The Jordan–Wigner solution of an XY model with three-spin terms on an open chain of five sites

Each site has a spin ½ with Pauli matrices X, Y, Z, and a string is a product of these. Enclose the lowest eigenvalue E₀ of
  (a) H = −3X₁X₂ + 2X₂X₃ + 2X₃X₄ − 3X₄X₅ − 2Y₁Y₂ − 2Y₂Y₃ − 2Y₃Y₄ − 2Y₄Y₅ − 2X₁Z₂X₃ − 2X₂Z₃X₄ − 2X₃Z₄X₅
  (b) H = −2X₁X₂ − 2X₂X₃ − 2X₃X₄ − 2X₄X₅ − Y₁Y₂ − Y₂Y₃ − Y₃Y₄ − Y₄Y₅ − X₁Z₂X₃ + 2X₂Z₃X₄ − X₃Z₄X₅

Bounds, including intermediate ones, are rounded outwards (lower ones down, upper ones up). Percentages come from the rounded numbers as printed.

(a) Let aⱼ = Z₁⋯Zⱼ₋₁Xⱼ and bⱼ = Z₁⋯Zⱼ₋₁Yⱼ, which all anticommute and square to 1. Then X₁X₂ = ia₂b₁, X₂X₃ = ia₃b₂, X₃X₄ = ia₄b₃, X₄X₅ = ia₅b₄, Y₁Y₂ = ia₁b₂, Y₂Y₃ = ia₂b₃, Y₃Y₄ = ia₃b₄, Y₄Y₅ = ia₄b₅, X₁Z₂X₃ = ia₃b₁, X₂Z₃X₄ = ia₄b₂, X₃Z₄X₅ = ia₅b₃. So H = Σ Mⱼₖ iaⱼbₖ. Rotating the a's and the b's separately makes M diagonal, so the levels are Σ ±ε over its singular values ε.

Here M = [[0, −2, 0, 0, 0], [−3, 0, −2, 0, 0], [−2, 2, 0, −2, 0], [0, −2, 2, 0, −2], [0, 0, −2, −3, 0]] and MMᵀ = [[4, 0, −4, 4, 0], [0, 13, 6, −4, 4], [−4, 6, 12, −4, 6], [4, −4, −4, 12, −4], [0, 4, 6, −4, 13]], with characteristic polynomial x⁵ − 54x⁴ + 969x³ − 7316x² + 21184x − 9216 = (x − 9)(x⁴ − 45x³ + 564x² − 2240x + 1024). Its roots x = ε² give
  ε² = 9, so ε = 3
  0.72 < ε < 0.73, where x⁴ − 45x³ + 564x² − 2240x + 1024 goes from about 8.2 to −16
  2.67 < ε < 2.68, where it goes from about −2.2 to 18
  3.17 < ε < 3.18, where it goes from about 1.1 to −30
  5.22 < ε < 5.23, where it goes from about −394 to 581
The lowest level is at least −0.73 − 2.68 − 3 − 3.18 − 5.23 = −14.82 and at most −14.780.

So −14.820 ≤ E₀ ≤ −14.780, and the gap 2ε to the next level is at least 1.44. The term-by-term bound, −24, is 62% deeper than this lower bound.

(b) Here M = [[0, −1, 0, 0, 0], [−2, 0, −1, 0, 0], [−1, −2, 0, −1, 0], [0, 2, −2, 0, −1], [0, 0, −1, −2, 0]] and MMᵀ = [[1, 0, 2, −2, 0], [0, 5, 2, 2, 1], [2, 2, 6, −4, 2], [−2, 2, −4, 9, 2], [0, 1, 2, 2, 5]], with characteristic polynomial x⁵ − 26x⁴ + 213x³ − 580x² + 324x − 16 = (x − 4)(x⁴ − 22x³ + 125x² − 80x + 4). Its roots x = ε² give
  ε² = 4, so ε = 2
  0.23 < ε < 0.24, where x⁴ − 22x³ + 125x² − 80x + 4 goes from about 0.11 to −0.20
  0.81 < ε < 0.82, where it goes from about −0.71 to 0.24
  2.95 < ε < 2.96, where it goes from about 10 to −5.2
  3.54 < ε < 3.55, where it goes from about −2.0 to 39
The lowest level is at least −0.24 − 0.82 − 2 − 2.96 − 3.55 = −9.57 and at most −9.530.

So −9.570 ≤ E₀ ≤ −9.530, and the gap 2ε to the next level is at least 0.46. The term-by-term bound, −16, is 67% deeper than this lower bound.